Electron capture from hydrogen (n = 3) into O⁷⁺ (n = 17)

An electron in ℝ³ has H = −½Δ − 8/r_A − 1/r_B in atomic units, with A and B fixed R apart. In ξ = (r_A+r_B)/R and η = (r_B−r_A)/R, the level 17vδ of OH⁸⁺ has axial angular momentum m = 2, no node in ξ and 14 nodes in η, and 18wδ has one more in η (the names are those of the united atom). How close do their energies E come for 90 ≤ R ≤ 140?

Bounds are rounded outwards (lower ones down, upper ones up). Percentages and the tables' bounds on the gap come from the printed numbers.

A's n = 17 parabolic state with n₁ = 0, n₂ = 14 has E ≈ −0.1107 − 1/R − 357/(8R²) − 2005/R³, and B's n = 3 state with n₂ = 0 has E ≈ −1/18 − 8/R + 288/R³. To order 1/R these uncertified curves meet at 7/(287/5202) = 127, and with all their terms at 117. Their combinations have 14 + 0 = 14 or 15 nodes in η.

With E = −2p²/R², 2r_Ar_B(H−E) is the sum of X = −∂(ξ²−1)∂ + 4/(ξ²−1) + p²(ξ²−1) − 9Rξ on ξ > 1 and Y = −∂(1−η²)∂ + 4/(1−η²) + p²(1−η²) − 7Rη on |η| < 1. Both levels use X's lowest eigenvalue α, with Y's 15th or 16th β. Those never coincide, so 17vδ and 18wδ can't cross. As α + β grows with p and vanishes at a level, the level is above a trial energy exactly when α + β > 0 there. On Laguerre and Legendre series, X and Y are diagonal plus a sum of squares. Dropping the squares beyond a cut gives exact floors under α and β, and zeroing the coefficients beyond it gives ceilings.
At R = 115.31 and p = 28.8275, 17vδ has α ≤ −924.714 and β ≤ 924.706, so α + β ≤ −0.008, and 18wδ has α ≥ −924.715 and β ≥ 924.722, so α + β ≥ 0.007. In Y, 831.0(1−η²) − 807.2η crests at η = −0.49 with the value 1027.0, 102.3 above 17vδ's β ≈ 924.7, so the electron has to tunnel from B to A.

At 115.31, cuts at N Laguerre and L Legendre terms give:
N | L | 17vδ | 18wδ | apart by at least | time
3 | 36 | [−0.176, −0.124] | [−0.155, −0.119] | overlap | 40 ms
3 | 39 | [−0.139, −0.124] | [−0.132, −0.123] | overlap | 40 ms
4 | 42 | [−0.12595, −0.12499] | [−0.12505, −0.12475] | overlap | 40 ms
4 | 46 | [−0.125043, −0.125000] | [−0.125025, −0.124995] | overlap | 50 ms
5 | 50 | [−0.12500302, −0.12500253] | [−0.12499797, −0.12499751] | 0.00000456 | 70 ms
6 | 50 | [−0.12500259, −0.12500255] | [−0.12499756, −0.12499753] | 0.00000499 | 60 ms

From 90 to 140 the two trade places. The last column has each one's probability (uncertified) of being on B's side of the crest in Y's potential.
R | 17vδ | 18wδ | gap ≤ | on B
90 | [−0.145, −0.144] | [−0.135, −0.134] | 0.011 | 0.71, 0.09
115.28 | [−0.125019, −0.125018] | [−0.125006, −0.125005] | 1.4×10⁻⁵ | 0.96, 0.04
115.3 | [−0.1250074, −0.1250073] | [−0.1250009, −0.1250008] | 6.6×10⁻⁶ | 0.81, 0.19
115.31 | [−0.125002562, −0.125002561] | [−0.124997535, −0.124997534] | 5.03×10⁻⁶ | 0.50, 0.50
115.32 | [−0.1249992, −0.1249991] | [−0.1249928, −0.1249927] | 6.5×10⁻⁶ | 0.19, 0.81
115.34 | [−0.124995, −0.124994] | [−0.124982, −0.124981] | 1.4×10⁻⁵ | 0.04, 0.96
140 | [−0.1213, −0.1212] | [−0.1128, −0.1127] | 0.0086 | <0.01, >0.99

A table says nothing between its rows, but the product RE falls as R grows, by the virial theorem. So on a stretch [x, y] the gap is at least (y × 18wδ's floor at y − x × 17vδ's ceiling at x)/y. For instance,
on [131, 140], (131×0.1223 − 140×0.1128)/140 ≥ 0.00163;
on [125.3, 131], (125.3×0.1231 − 131×0.1167)/131 ≥ 0.00104;
on [121.7, 125.3], (121.7×0.1237 − 125.3×0.1195)/125.3 ≥ 0.000645;
on [115.3112, 115.3136], (115.3112×0.125002 − 115.3136×0.124996)/115.3136 ≥ 3.39×10⁻⁶;
on [115.3089, 115.3112], (115.3089×0.125003 − 115.3112×0.1249971)/115.3112 ≥ 3.40×10⁻⁶;
on [115.3065, 115.3089], (115.3065×0.125004 − 115.3089×0.124998)/115.3089 ≥ 3.39×10⁻⁶;
on [97.3, 104.3], (97.3×0.1379 − 104.3×0.1278)/104.3 ≥ 0.000844;
on [90, 97.3], (90×0.1446 − 97.3×0.1303)/97.3 ≥ 0.00345.
43 stretches prove a gap of at least 3.00×10⁻⁶, 63 stretches (3.8 s) prove 4.60×10⁻⁶, and 109 stretches (7.0 s) prove 4.95×10⁻⁶. So the least gap is in [4.95×10⁻⁶, 5.03×10⁻⁶], which fixes it to 1.6%; its top end is 0.0091% of hydrogen's n = 3 binding energy.

The slopes of the two series differ by 7/R² − 89.3/R³ − 6879/R⁴ = 0.000431 at R = 115. With that, Landau–Zener theory (no bound) gives even odds of capture in one passage at the radial speed π(5.03×10⁻⁶)²/(2 ln 2 × 0.000431) = 1.3×10⁻⁷.